The first gap of the optical superlattice cos 2x − 1.5 cos 4x

An atom on the infinite line has H = −d²/dx² + V with V = cos 2x − 1.5 cos 4x, of period π, in recoil units. Bound the gap between bands 1 and 2.

Bounds are rounded outwards (lower ones down, upper ones up). Percentages, and bounds on the gap for this V, come from the printed numbers.

V is even, so by Floquet theory gap n lies between the levels aₙ and bₙ that grow out of cos nx and sin nx. Here they are a₁ and b₁, of antiperiod π. Adding the amplitudes gives V ≥ v = −2.5.

a₁ is the lowest level among cos x, cos 3x, cos 5x, …, where
V cos x = 0.5 cos x − 0.25 cos 3x − 0.75 cos 5x
V cos 3x = −0.25 cos x + 0.5 cos 5x − 0.75 cos 7x
V cos 5x = −0.75 cos x + 0.5 cos 3x + 0.5 cos 7x − 0.75 cos 9x
Twice the mean of f(H − E)g, for f and g up to cos 5x, is the matrix

  [1.5 − E, −0.25, −0.75]
  [−0.25, 9 − E, 0.5]
  [−0.75, 0.5, 25 − E]

At E = 1.469 its pivots in Gaussian elimination (exact in sign) are 0.0310, 5.51 and −0.196. As one is negative, min–max gives a₁ < 1.469. On the omitted waves H − E ≥ q² + v − E, where q ≥ 7 is the wave number. So the Schur complement is at least the matrix minus Σ uuᵀ/(q² + v − E), with u each wave's column of couplings. For the lower bound take E = 1.468:

omitted | u | denominator
cos 7x | (0, −0.75, 0.5) | 49 − 2.5 − 1.468 = 45.032
cos 9x | (0, 0, −0.75) | 81 − 2.5 − 1.468 = 77.032

The entries that change are
(2, 2): 7.532 − 0.5625/45.032 ≈ 7.5195
(2, 3): 0.5 + 0.375/45.032 ≈ 0.5083
(3, 3): 23.532 − 0.25/45.032 − 0.5625/77.032 ≈ 23.5191

The pivots become 0.0320, 5.57 and 0.797. As none is negative, a₁ ≥ 1.468.

b₁ is the lowest level among sin x, sin 3x, sin 5x, …, where
V sin x = −0.5 sin x + 1.25 sin 3x − 0.75 sin 5x
V sin 3x = 1.25 sin x + 0.5 sin 5x − 0.75 sin 7x
V sin 5x = −0.75 sin x + 0.5 sin 3x + 0.5 sin 7x − 0.75 sin 9x
Up to sin 5x the matrix is

  [0.5 − E, 1.25, −0.75]
  [1.25, 9 − E, 0.5]
  [−0.75, 0.5, 25 − E]

At E = 0.294 its pivots are 0.206, 1.12 and −0.782. As one is negative, b₁ < 0.294. For the lower bound take E = 0.292:

omitted | u | denominator
sin 7x | (0, −0.75, 0.5) | 49 − 2.5 − 0.292 = 46.208
sin 9x | (0, 0, −0.75) | 81 − 2.5 − 0.292 = 78.208

The entries that change are
(2, 2): 8.708 − 0.5625/46.208 ≈ 8.6958
(2, 3): 0.5 + 0.375/46.208 ≈ 0.5081
(3, 3): 24.708 − 0.25/46.208 − 0.5625/78.208 ≈ 24.6954

The pivots become 0.208, 1.18 and 0.743. As none is negative, b₁ ≥ 0.292.

So 1.174 ≤ a₁ − b₁ ≤ 1.177. With other numbers of waves in each sector:

waves | b₁ | a₁ | uncertainty/gap | time
1 | [0.22, 0.51] | [1.460, 1.501] | 28% | 2 ms
2 | [0.289, 0.320] | [1.466, 1.492] | 4.8% | 2 ms
3 | [0.29283, 0.29318] | [1.4688023, 1.4688108] | 0.030% | 2 ms
4 | [0.2928508, 0.2928595] | [1.4688024, 1.4688095] | 0.0013% | 2 ms
5 | [0.29285106, 0.29285111] | [1.46880266, 1.46880267] | 5.1×10⁻⁶% | 2 ms

The gap therefore lies in [1.17595155, 1.17595161].

A band's Wannier function is centred on x = 0 if its two edges have the same parity, and on π/2 otherwise (Kohn, Zak). Certified with up to 24 waves, and rounded outwards:

band | bottom | top | centre
1 | a₀ ≥ −0.23 | b₁ ≤ 0.30 | π/2
2 | a₁ ≥ 1.46 | a₂ ≤ 3.38 | 0
3 | b₂ ≥ 4.70 | a₃ ≤ 8.98 | π/2

Changing one amplitude:

amplitude of cos 4x | a₁ − b₁
1.5 | [0.809, 0.810]
0 | [0.996, 0.997]
−0.75 | [1.08, 1.09]
−1.5 | [1.17, 1.18]
−3 | [1.33, 1.34]
−4.5 | [1.45, 1.46]